Temple's inequality by Wick ordering in two dimensions

(a) A particle in two dimensions has H = −∇² + V with V = x⁴/10 + x²y²/4 + y⁴/10 + 4y² (ħ²/2m = 1). E₀ is its lowest energy. Enclose E₀ from the mean and variance of H in a Gaussian.
(b) As in (a), with V = x⁴/10 + x²y² + y⁴/10 + 4y².
(c) As in (a), with V = x⁴/10 + 2x²y² + y⁴/10 + 4y².

Bounds are rounded outwards (lower ones down, upper ones up), and energy variances are rounded up. Gaps and percentages come from the rounded numbers as printed.

(a) The ground state is unchanged by every reversal of coordinates that keeps V; let E₁ be the next such level. With V₀ = 4x²/9 + 4y²,
  V − V₀ = (1/10)(x² − 20/9)² + y⁴/10 + x²y²/4 − 40/81
V₀'s first such excited state is the one that grows as x² times its Gaussian, at 2/3 + 2 + 4/3 + 4/3 = 16/3, so E₁ ≥ 16/3 − 40/81 > 24/5 = ρ. If E₁ ≥ ρ, then (H − E₀)(H − ρ) ≥ 0, so a state of mean energy η < ρ and variance σ² gives Temple's bounds η − σ²/(ρ − η) ≤ E₀ ≤ η.

If a Gaussian φ² gives x the variance α, the Wick powers :x²: = x² − α, :x³: = x³ − 3αx and :x⁴: = x⁴ − 6αx² + 3α² are orthogonal, with ⟨(:xⁿ:)²⟩ = n!αⁿ. Mixed powers are their products. In them, the constant term of Hφ/φ is η and the rest gives σ².

Take φ = e^(−x²/2 − y²), with variances (1/2, 1/4). Then
  Hφ/φ = x⁴/10 + x²y²/4 + y⁴/10 − x² + 3
    = (1/10):x⁴: + (1/4):x²y²: + (1/10):y⁴: − (51/80):x²: + (11/40):y²: + 21/8
  σ² = (1/10)²(3/2) + (1/4)²(1/16) + (1/10)²(3/32) + (51/80)²(1/2) + (11/40)²(1/8) ≤ 0.233
with 87% of that from :x²:. So η = 21/8 and E₀ ≥ 21/8 − 0.233/(24/5 − 21/8) = 43811/17400 > 2.517.

Take φ = e^(−7x²/20 − 21y²/20), with variances (5/7, 5/21). Then
  Hφ/φ = x⁴/10 + x²y²/4 + y⁴/10 − 49x²/100 − 41y²/100 + 14/5
    = (1/10):x⁴: + (1/4):x²y²: + (1/10):y⁴: − (1/525):x²: − (31/350):y²: + 7541/2940
  σ² = (1/10)²(15000/2401) + (1/4)²(2500/21609) + (1/10)²(5000/64827) + (1/525)²(50/49) + (31/350)²(50/441) ≤ 0.0714
with 87% of that from :x⁴:. So η = 7541/2940 and E₀ ≥ 7541/2940 − 0.0714/(24/5 − 7541/2940) > 2.533.

So 2.533 ≤ E₀ ≤ 2.565, a gap of 1.3% of the zero-point energy. Numerically (uncertified) E₀ ≈ 2.5561. On the same scale the lower bounds 2.517 and 2.533 miss it by 1.5% and 0.90%, and the upper bounds 2.625 and 2.565 by 2.7% and 0.35%.

(b) With V₀ = 4x²/9 + 4y²,
  V − V₀ = (1/10)(x² − 20/9)² + y⁴/10 + x²y² − 40/81
V₀'s first such excited state is the one that grows as x² times its Gaussian, at 2/3 + 2 + 4/3 + 4/3 = 16/3, so E₁ ≥ 16/3 − 40/81 > 24/5 = ρ.

Take φ = e^(−x²/2 − y²), with variances (1/2, 1/4). Then
  Hφ/φ = x⁴/10 + x²y² + y⁴/10 − x² + 3
    = (1/10):x⁴: + :x²y²: + (1/10):y⁴: − (9/20):x²: + (13/20):y²: + 87/32
  σ² = (1/10)²(3/2) + (1/16) + (1/10)²(3/32) + (9/20)²(1/2) + (13/20)²(1/8) ≤ 0.233
with 43% of that from :x²:. So η = 87/32 and E₀ ≥ 87/32 − 0.233/(24/5 − 87/32) > 2.606.

Take φ = e^(−5x²/12 − 9y²/8), with variances (3/5, 2/9). Then
  Hφ/φ = x⁴/10 + x²y² + y⁴/10 − 25x²/36 − 17y²/16 + 37/12
    = (1/10):x⁴: + :x²y²: + (1/10):y⁴: − (101/900):x²: − (79/240):y²: + 72541/27000
  σ² = (1/10)²(1944/625) + (16/225) + (1/10)²(128/2187) + (101/900)²(18/25) + (79/240)²(8/81) ≤ 0.123
with 58% of that from :x²y²:. So η = 72541/27000 and E₀ ≥ 72541/27000 − 0.123/(24/5 − 72541/27000) > 2.628.

So 2.628 ≤ E₀ ≤ 2.687, a gap of 2.2% of the zero-point energy. Numerically (uncertified) E₀ ≈ 2.6728. On the same scale the lower bounds 2.606 and 2.628 miss it by 2.5% and 1.7%, and the upper bounds 2.719 and 2.687 by 1.7% and 0.53%.

(c) With V₀ = 9x²/16 + 4y²,
  V − V₀ = (1/10)(x² − 45/16)² + y⁴/10 + 2x²y² − 405/512
V₀'s first such excited state is the one that grows as x² times its Gaussian, at 3/4 + 2 + 3/2 + 3/2 = 23/4, so E₁ ≥ 23/4 − 405/512 > 49/10 = ρ.

Take φ = e^(−x²/2 − y²), with variances (1/2, 1/4). Then
  Hφ/φ = x⁴/10 + 2x²y² + y⁴/10 − x² + 3
    = (1/10):x⁴: + 2:x²y²: + (1/10):y⁴: − (1/5):x²: + (23/20):y²: + 91/32
  σ² = (1/10)²(3/2) + 2²(1/16) + (1/10)²(3/32) + (1/5)²(1/2) + (23/20)²(1/8) ≤ 0.452
with 55% of that from :x²y²:. So η = 91/32 and E₀ ≥ 91/32 − 0.452/(49/10 − 91/32) > 2.623.

Take φ = e^(−x²/2 − 9y²/8), with variances (1/2, 2/9). Then
  Hφ/φ = x⁴/10 + 2x²y² + y⁴/10 − x² − 17y²/16 + 13/4
    = (1/10):x⁴: + 2:x²y²: + (1/10):y⁴: − (23/90):x²: + (17/240):y²: + 763/270
  σ² = (1/10)²(3/2) + 2²(4/81) + (1/10)²(128/2187) + (23/90)²(1/2) + (17/240)²(8/81) ≤ 0.247
with 80% of that from :x²y²:. So η = 763/270 and E₀ ≥ 763/270 − 0.247/(49/10 − 763/270) > 2.706.

So 2.706 ≤ E₀ ≤ 2.826, a gap of 4.3% of the zero-point energy. Numerically (uncertified) E₀ ≈ 2.7996. On the same scale the lower bounds 2.623 and 2.706 miss it by 6.3% and 3.3%, and the upper bounds 2.844 and 2.826 by 1.6% and 0.94%.